Bounding an observable with 2-RDM conditions: 8 electrons in 7 orbitals of the cation [NH2+]=CCl with its N–C bond stretched to 2.30 Å

The cation CH₃ClN⁺ (SMILES [NH2+]=CCl), with its N–C bond stretched from 1.29 to 2.30 Å. Bond lengths in Å: C–Cl 1.65; N–H5 1.02; C–H6 1.09. We keep 8 electrons in 7 localized RHF/cc-pVDZ orbitals, and freeze the other 24. Filled in the mean field: 1 = σ(N–H5), 2 = σ(C–H6), 3 = p(N), 4 = π(C–Cl). Empty: 5 = π*(C–Cl), 6 = σ*(N–H5), 7 = σ*(C–H6).

H = Σ h_pq E_pq + ½ Σ (pq|rs)(E_pq E_rs − δ_qr E_ps), where E_pq = a_p†a_q + b_p†b_q, and a and b annihilate up and down electrons. Our bounds are for this finite model, defined by these rounded integrals, with h_pq = h_qp, (pq|rs) = (qp|rs) = (rs|pq) and all others zero. Repulsion integrals under 3 were replaced by their mean field. All energies are in millihartree.
h11 = −3644, h22 = −3085, h33 = −3109, h44 = −2412, h55 = −2568, h66 = −2428, h77 = −2106, h12 = −4, h16 = −366, h26 = −3, h27 = −174, h34 = −13, h35 = 55, h45 = −196, h67 = 1
(11|11) = 780, (11|22) = 190, (11|33) = 582, (11|44) = 143, (11|55) = 198, (11|66) = 665, (11|77) = 180, (22|22) = 722, (22|33) = 197, (22|44) = 281, (22|55) = 482, (22|66) = 177, (22|77) = 641, (33|33) = 656, (33|44) = 159, (33|55) = 216, (33|66) = 495, (33|77) = 188, (44|44) = 488, (44|55) = 357, (44|66) = 136, (44|77) = 269, (55|55) = 542, (55|66) = 183, (55|77) = 445, (66|66) = 656, (66|77) = 169, (77|77) = 637
(13|13) = 67, (16|16) = 154, (24|24) = 5, (25|25) = 43, (27|27) = 149, (35|35) = 8, (36|36) = 25, (45|45) = 71, (47|47) = 3, (57|57) = 25
(11|12) = 6, (11|16) = 81, (11|26) = −9, (11|27) = 15, (11|34) = −4, (11|35) = −43, (11|45) = 23, (11|67) = −4, (22|12) = −7, (22|16) = 15, (22|26) = 9, (22|27) = 22, (22|34) = 8, (22|35) = 24, (22|45) = 88, (22|67) = −3, (33|16) = 133, (33|27) = 21, (33|34) = −4, (33|35) = −49, (33|45) = 24, (44|16) = 12, (44|26) = 3, (44|27) = 42, (44|35) = 17, (44|45) = −60, (44|67) = 3, (55|12) = −4, (55|16) = 20, (55|26) = 4, (55|27) = 107, (55|34) = 8, (55|35) = 28, (55|45) = 82, (66|12) = 7, (66|26) = −10, (66|27) = 13, (66|34) = −3, (66|35) = −35, (66|45) = 20, (66|67) = −4, (77|12) = −6, (77|16) = 13, (77|26) = 9, (77|27) = −24, (77|34) = 7, (77|35) = 22, (77|45) = 78, (77|67) = −3
(12|16) = −4, (13|15) = −8, (13|36) = 33, (13|56) = −5, (15|36) = −4, (16|26) = 3, (16|27) = 4, (16|35) = −14, (16|45) = 3, (23|25) = 3, (24|25) = 14, (24|47) = 3, (24|57) = 10, (25|47) = 9, (25|57) = 29, (27|35) = 7, (27|45) = 28, (27|67) = 4, (34|45) = 5, (35|45) = 5, (36|56) = −3, (47|57) = 8

We want two-sided bounds on A = s4, the probability that π(C–Cl) is singly occupied, in the lowest singlet. Which conditions matter for it? The variational 2-RDM (two-electron reduced density matrix) lower bound, or bootstrap, is a semidefinite program. Its unknowns are the one- and two-body moments (expectation values), and it minimizes ⟨H⟩ under conditions that the true state meets. The moments that it finds, the minimizer, need not be those of any state. They can be taken real, and averaged over spin rotations and the changes of orbitals' signs that leave H unchanged. We start with the sum rules ⟨N⟩ = 8, ⟨E_pq N⟩ = 8⟨E_pq⟩ and ⟨S²⟩ = 0, and with ⟨O†O⟩ ≥ 0 for every O that removes two electrons (the P condition), adds two (Q) or moves one (G). To bound A, we minimize ⟨A⟩ or ⟨−A⟩ instead, with the ceiling ⟨H⟩ ≤ −15825.47, which is just above the energy of the trial state. At each step we try further conditions, going on to larger ones, up to a limit, if none gains much. We shortlist them by their results, and from that list keep the cheapest that narrows the range at least two thirds as much as the best. Tables also give the gain in the energy bound.

For orbital 1, say, α1 = a1†a1, β1 = b1†b1, α1′ = 1 − α1, n1 = E11, m1 = 2 − n1, S1 is its spin, and z1, s1 and d1 project on zero, single and double occupation. A configuration lists the number of electrons in each orbital. We compare with a trial state, here the lowest singlet eigenvector, at −15825.475. Its main configurations, with their weights rounded down, are 2222000 97.2%, 2220200 0.79%, 2022002 0.67%, 0222020 0.59%, 2221100 0.30%, 2121101 0.15%. Numbers are computed in floating point unless they are called proved. Proved bounds are rounded outwards. Unproved energies and gains can be off by 1 in their last digit, as we round them so that they add up. Working uses the printed numbers, an expectation value given without working uses the unrounded moments, and a 0 may be a small number rounded.

The trial state has ⟨A⟩ = 0.00488. Adding λA to H, made Hermitian, would change its energy by λ⟨A⟩ − ½χλ² to second order, with χ = 0.0241 per hartree. So actual states with a small extra energy g can shift ⟨A⟩ by about √(2χg). P, Q and G bound the energy by −15827.297, which is g = 1.827 below the ceiling, and that suggests a range of ±0.00938. Diagonalizing H + λA for all λ shows that actual singlet states within that g shift it by −0.00476 and +0.01476 at most.

Step 1. The range is 0.00000 to 0.02147, a width of 0.02147. We always look at the end that is further from the trial state's value. Here that is the upper end, the minimizer of ⟨−A⟩. We show a few of the moments, rounded, in units of 10⁻⁴. We mostly pick ones that differ a lot from the trial state's, or that A or a test below depends on.
moment | meaning | trial state | minimizer
m4 | holes in π(C–Cl) | 212 | 450
n5 | electrons in π*(C–Cl) | 242 | 487
s4 | π(C–Cl) singly occupied | 49 | 215
z2 | σ(C–H6) empty | 81 | 93
m2n5 | holes in σ(C–H6) times electrons in π*(C–Cl) | 70 | 166
S4·S5 | spin correlation of π(C–Cl) and π*(C–Cl) | −31 | −129
E54 | an electron from π(C–Cl) to π*(C–Cl) | 715 | 1547
Against the trial state, the minimizer changes the terms of H that move no electrons by +11.36. Among the others, it saves most on moving an electron from π(C–Cl) to π*(C–Cl) (−3.40), then a pair from π(C–Cl) to π*(C–Cl) (−2.30), then two electrons from σ(C–H6) and π(C–Cl) to π*(C–Cl) and σ*(C–H6) (−1.67).
With K = n5 + n6 + n7 electrons excited, ⟨K(K − 1)⟩/⟨K⟩ would be 1 for double excitations alone. It is 0.98 in the trial state and 1.49 in the minimizer, whose excitations come in larger bunches.

In the first two steps we search separately for broken equations ⟨[H, E_pq]⟩ = 0, and may reserve a numbered test for one of them, even if other kinds of test promise more. To find the other numbered tests, we scan thousands of simple inequalities at the minimizer, and pick a few that it breaks, favouring short ones with a large estimated gain.

(1) An eigenstate's energy doesn't change to first order when π*(C–Cl) is rotated into π(C–Cl), so ⟨[H, E45]⟩ = 0. We write out the commutator's largest terms, with the moments as plain numbers, and add the others last.
⟨[H, E45]⟩ = ⟨−435 E54 − 142 E54² − 65 E72E54 + 71 m4n5 − 82 n5 + 284 S4·S5 + 162 m2 + …⟩ = −435(0.1547) − 142(−0.2109) − 65(−0.0892) + 71(0.0715) − 82(0.0487) + 284(−0.0129) + 162(0.0201) + (−2.48) ≈ −33.35, which is impossible.

(2) An odd number of electrons in σ(C–H6), π*(C–Cl) and σ*(C–H6) leaves a net spin. With Y = m2 − n5 − n7 + 1 and T = S2 − S5 − S7, Y + 2Tz is odd, so its square is at least 1, and averaging over rotations gives 3Y² + 4T² ≥ 3.
⟨Y²⟩ = ⟨1 + 3 m2 − n5 − n7 + 2 z2 + 2 d5 + 2 d7 − 2 m2n5 − 2 m2n7 + 2 n5n7⟩ = 10000 + 3(201) − 487 − 189 + 2(93) + 2(145) + 2(79) − 2(166) − 2(360) + 2(93) = 9695
⟨T²⟩ = ⟨¾ s2 + ¾ s5 + ¾ s7 − 2 S2·S5 − 2 S2·S7 + 2 S5·S7⟩ = ¾(15) + ¾(198) + ¾(32) − 2(12) − 2(−11) + 2(−23) ≈ 136
⟨3Y² + 4T² − 3⟩ = 3(9695) + 4(136) − 30000 = −371, which is impossible. The trial state gives 88.

(3) The spin of σ(C–H6) can't pair fully with π(C–Cl) and σ*(C–H6) at once. They have spin j ≤ 1, and its product with a spin ½ is at least −(j + 1)/2. So S2·(S4 + S7) ≥ −s2.
⟨s2 + S2·S4 + S2·S7⟩ = 15 + (−16) + (−11) = −12, which is impossible. The trial state gives 0.8.

Erdahl's T2 condition is ⟨O†O + OO†⟩ ≥ 0 for any sum O of products of a creator followed by two annihilators. The three-body terms cancel. Three sets in braces give the orbitals for each of O's three factors. Doublet or quartet limits O to that spin. We can ask that a few orbitals have a positive reduced density matrix, with only the electron numbers and spins that the other orbitals can complete. Its higher moments are new unknowns, shared with any other condition on those orbitals. The Brillouin conditions are ⟨[H, E_pq]⟩ = 0, which holds in any eigenstate.
A condition's cost is its number of Lagrange multipliers: one for an equation or inequality, and r(r + 1)/2 for each spin block with r rows, which makes 3724 for P, Q and G.
To search for good orbitals for a type of condition, we estimate the gains of many choices for the end that we look at, solve with up to three of the most promising, and list the best for that end. Other candidates may just take the orbitals of a numbered test. In all we solve with 12 conditions, and list 9.
condition | cost | energy gain | least ⟨A⟩ | greatest ⟨A⟩ | width
(1) alone | 1 | 0.000 | 0.00104 | 0.01656 | 0.01552
Brillouin conditions | 21 | 0.000 | 0.00114 | 0.01635 | 0.01521
density matrix of {2,5,7} | 105 | 1.101 | 0.00050 | 0.01266 | 0.01216
(3) for every choice of orbitals | 105 | 0.080 | 0.00000 | 0.02036 | 0.02036
density matrix of {2,4,7} | 105 | 0.970 | 0.00024 | 0.01329 | 0.01305
(2) for every choice of orbitals | 105 | 0.269 | 0.00000 | 0.01947 | 0.01947
quartet T2 on {2,4,7}†{2,5,7}{4,5,7} | 171 | 1.040 | 0.00088 | 0.01360 | 0.01272
density matrices of {1,5,6}, {2,4,5}, {2,4,7} and {2,5,7} | 420 | 1.316 | 0.00106 | 0.01125 | 0.01019
T2 on {2,4,7}†{2,4}{2,5,7} | 681 | 0.954 | 0.00082 | 0.01456 | 0.01374
The Brillouin conditions close 0% of the energy gap, but 29% of the range. We keep the density matrix of {2,5,7}.

Step 2. We look at the upper end, the minimizer of ⟨−A⟩.
moment | meaning | trial state | minimizer
s4 | π(C–Cl) singly occupied | 49 | 127
m1m4 | holes in σ(N–H5) times holes in π(C–Cl) | 3 | 195
m3n6 | holes in p(N) times electrons in σ*(N–H5) | 12 | 24
m4n6 | holes in π(C–Cl) times electrons in σ*(N–H5) | 3 | 200
E54 | an electron from π(C–Cl) to π*(C–Cl) | 715 | 1276
⟨K(K − 1)⟩/⟨K⟩ is 1.61, against 0.98 in the trial state.

(4) An odd number of electrons in σ(N–H5), p(N) and σ*(N–H5) leaves a net spin. With Y = m1 + m3 − n6 − 1 and T = S1 + S3 + S6, Y + 2Tz is odd, so 3Y² + 4T² ≥ 3.
⟨Y²⟩ = ⟨1 − m1 − m3 + 3 n6 + 2 z1 + 2 z3 + 2 d6 + 2 m1m3 − 2 m1n6 − 2 m3n6⟩ = 10000 − 129 − 22 + 3(135) + 2(61) + 2(6) + 2(65) + 2(7) − 2(253) − 2(24) = 9978
⟨T²⟩ = ⟨¾ s1 + ¾ s3 + ¾ s6 + 2 S1·S3 + 2 S1·S6 + 2 S3·S6⟩ = ¾(6) + ¾(10) + ¾(4) + 2(−2) + 2(−3) + 2(1) = 7
⟨3Y² + 4T² − 3⟩ = 3(9978) + 4(7) − 30000 = −38, which is impossible. The trial state gives 1.6.

(5) X = m1 + m3 − n6, or 4 less the electrons in σ(N–H5), p(N) and σ*(N–H5), takes integer values, so X² ≥ X.
⟨X⟩ = ⟨m1 + m3 − n6⟩ = 129 + 22 − 135 = 16
⟨X²⟩ = ⟨m1 + m3 + n6 + 2 z1 + 2 z3 + 2 d6 + 2 m1m3 − 2 m1n6 − 2 m3n6⟩ = 129 + 22 + 135 + 2(61) + 2(6) + 2(65) + 2(7) − 2(253) − 2(24) = 10
⟨½X(X − 1)⟩ = ½(10) − ½(16) = −3, which is impossible. The trial state gives 0.6.

T1 is like T2, but for products of three annihilators. Braces limit O to some orbitals. A triangle inequality says that the probabilities of an occupation pattern on three spin orbitals and of its opposite have a nonnegative sum.
We solve with 14 conditions, and list 10.
condition | cost | energy gain | least ⟨A⟩ | greatest ⟨A⟩ | width
(5) alone | 1 | 0.053 | 0.00056 | 0.01232 | 0.01176
Brillouin conditions | 21 | 0.011 | 0.00193 | 0.00888 | 0.00695
(5) for every choice of orbitals | 35 | 0.053 | 0.00056 | 0.01232 | 0.01176
(4) for every choice of orbitals | 35 | 0.084 | 0.00062 | 0.01219 | 0.01157
density matrix of {1,3,6} | 105 | 0.121 | 0.00067 | 0.01184 | 0.01117
T1 on {2,4,5,7} | 220 | 0.256 | 0.00131 | 0.01118 | 0.00987
quartet T2 on {2,4,5,7} | 300 | 0.220 | 0.00134 | 0.01137 | 0.01003
density matrices of {1,3,6}, {1,4,5}, {2,6,7} and {4,5,6} | 420 | 0.217 | 0.00095 | 0.01119 | 0.01024
quartet T1 | 630 | 0.155 | 0.00078 | 0.01168 | 0.01090
all triangle inequalities | 728 | 0.092 | 0.00066 | 0.01209 | 0.01143
We keep the Brillouin conditions.

Step 3. We look at the upper end, the minimizer of ⟨−A⟩. The unit is now 10⁻⁵.
moment | meaning | trial state | minimizer
d6 | σ*(N–H5) doubly occupied | 627 | 656
s4 | π(C–Cl) singly occupied | 488 | 888
m1m4 | holes in σ(N–H5) times holes in π(C–Cl) | 30 | 1918
m4n6 | holes in π(C–Cl) times electrons in σ*(N–H5) | 31 | 1969
E54² | a pair from π(C–Cl) to π*(C–Cl) | −17851 | −21053
⟨K(K − 1)⟩/⟨K⟩ is 1.67, against 0.98 in the trial state.

(6) The spin of p(N) can couple to σ*(N–H5) only while that holds one electron, and S3·S6 is −¾ in a singlet and ¼ in a triplet. So S3·S6 ≤ ¼ s6.
⟨¼ s6 − S3·S6⟩ = ¼(46) − 20 = −8.5, which is impossible. The trial state gives 5.4.

(7) The spin of σ*(N–H5) can't pair fully with σ(N–H5) and π*(C–Cl) at once. They have spin j ≤ 1. So S6·(S1 + S5) ≥ −s6.
⟨s6 + S1·S6 + S5·S6⟩ = 46 + (−33) + (−56) = −43, which is impossible. The trial state gives 6.1.

We solve with 15 conditions, and list 8.
condition | cost | energy gain | least ⟨A⟩ | greatest ⟨A⟩ | width
(7) alone | 1 | 0.006 | 0.00193 | 0.00886 | 0.00693
(6) alone | 1 | 0.004 | 0.00195 | 0.00885 | 0.00690
(6) for every choice of orbitals | 42 | 0.006 | 0.00195 | 0.00885 | 0.00690
(7) for every choice of orbitals | 105 | 0.008 | 0.00193 | 0.00884 | 0.00691
quartet T2 on {2,4,5,7} | 300 | 0.228 | 0.00261 | 0.00817 | 0.00556
T1 on {2,3,4,5,7} | 875 | 0.359 | 0.00276 | 0.00768 | 0.00492
quartet T2 on {1,2,3,4,7}†{2,5,6,7}{4,5,6,7} | 1275 | 0.264 | 0.00263 | 0.00802 | 0.00539
T2 on {2,3,4,5,7}†{2,7}{2,4,5} | 1865 | 0.260 | 0.00266 | 0.00809 | 0.00543
We keep quartet T2 on {2,4,5,7}.

Step 4. We look at the upper end, the minimizer of ⟨−A⟩.
moment | meaning | trial state | minimizer
d6 | σ*(N–H5) doubly occupied | 627 | 652
s4 | π(C–Cl) singly occupied | 488 | 817
m3n6 | holes in p(N) times electrons in σ*(N–H5) | 121 | 238
m4n6 | holes in π(C–Cl) times electrons in σ*(N–H5) | 31 | 2113
E54² | a pair from π(C–Cl) to π*(C–Cl) | −17851 | −20777
⟨K(K − 1)⟩/⟨K⟩ is 1.70, against 0.98 in the trial state.

(8) W = S1·S6 − S3·S6 vanishes unless σ*(N–H5) has an unpaired electron. If only orbital 1 has one too, W ≥ −¾, and if only 3 has, W ≥ −¼. If both have, W is 0 in the quartet and ±½√3 in the doublets. So, rounding down, W ≥ −⅞ s6.
⟨⅞ s6 + S1·S6 − S3·S6⟩ = ⅞(41) + (−32) − 17 ≈ −13.1, which is impossible. The trial state gives 3.6.

(9) This tests the amplitude for moving an electron from p(N) to π(C–Cl) with the T1 operators u = a1a3a6 and v = a1a4a6, writing (u,v) for ⟨u†v + vu†⟩.
(u,u) = ⟨α1α3α6 + α1′α3′α6′⟩ = ⟨½ n6 + ¼ m1m3 − ¼ m1n6 − ¼ m3n6 + ⅓ S1·S3 + ⅓ S1·S6 + ⅓ S3·S6⟩ = ½(1346) + ¼(70) − ¼(2532) − ¼(238) + ⅓(−19) + ⅓(−32) + ⅓(17) ≈ −13.3, which is already impossible
(v,v) = ⟨α1α4α6 + α1′α4′α6′⟩ = ⟨½ n6 + ¼ m1m4 − ¼ m1n6 − ¼ m4n6 + ⅓ S1·S4 + ⅓ S1·S6 + ⅓ S4·S6⟩ = ½(1346) + ¼(2095) − ¼(2532) − ¼(2113) + ⅓(−31) + ⅓(−32) + ⅓(34) ≈ 25.8
(u,v) = ⟨−a4†a3α1′ + a4†a3α6⟩ = ⟨−⅙ E43m1 + ⅙ E43n6 − ⅙ E41E13 − ⅙ E63E46⟩ = −⅙(−101) + ⅙(−108) − ⅙(−115) − ⅙(71) ≈ 6.2
For O = 7u − v, (O,O) = 49(−13.3) + 25.8 − 14(6.2) ≈ −713, which is impossible. The trial state gives 53.

We solve with 15 conditions, and list 10. From a long list like this one we also drop some at random, but never the best of all for that end.
condition | cost | energy gain | least ⟨A⟩ | greatest ⟨A⟩ | width
(9) alone | 1 | 0.052 | 0.00272 | 0.00799 | 0.00527
density matrix of {1,3,6} | 105 | 0.148 | 0.00293 | 0.00752 | 0.00459
(8) for every choice of orbitals | 210 | 0.020 | 0.00264 | 0.00808 | 0.00544
T1 on {1,3,4,6} | 220 | 0.142 | 0.00295 | 0.00755 | 0.00460
quartet T1 | 630 | 0.108 | 0.00288 | 0.00781 | 0.00493
density matrices of {1,3,4,6} and {1,3,5,6} | 1804 | 0.326 | 0.00351 | 0.00664 | 0.00313
T2 on {1,3,4,6} | 2380 | 0.111 | 0.00286 | 0.00773 | 0.00487
T2 on {1,4,5,6} | 2380 | 0.063 | 0.00275 | 0.00792 | 0.00517
quartet T2 on {1,2,3,5,6}†{1,3,4,5,6,7}{2,3,4,5,6,7} | 5565 | 0.184 | 0.00301 | 0.00740 | 0.00439
all of T1 | 6958 | 0.314 | 0.00339 | 0.00665 | 0.00326
We keep the density matrices of {1,3,4,6} and {1,3,5,6}.

T2′ extends T2 by letting each of its two squares add its own single annihilators, on any of the same orbitals, to O.
For comparison, we add whole conditions to P, Q and G in place of ours.
condition | cost | energy gap | width | width with the Brillouin conditions too
all of T1 | 6958 | 0.172 | 0.00590 | 0.00339
all of T2′ | 74781 | 0.005 | 0.00139 | 0.00078

For the conditions that we kept, the Lagrange multipliers write A and −A as constants plus terms with nonnegative expectation values (sum-of-squares certificates, too long to print). Rounding them and the trial state, checking in exact arithmetic and rounding the result outwards proves 0.00350 ≤ ⟨A⟩ ≤ 0.00665.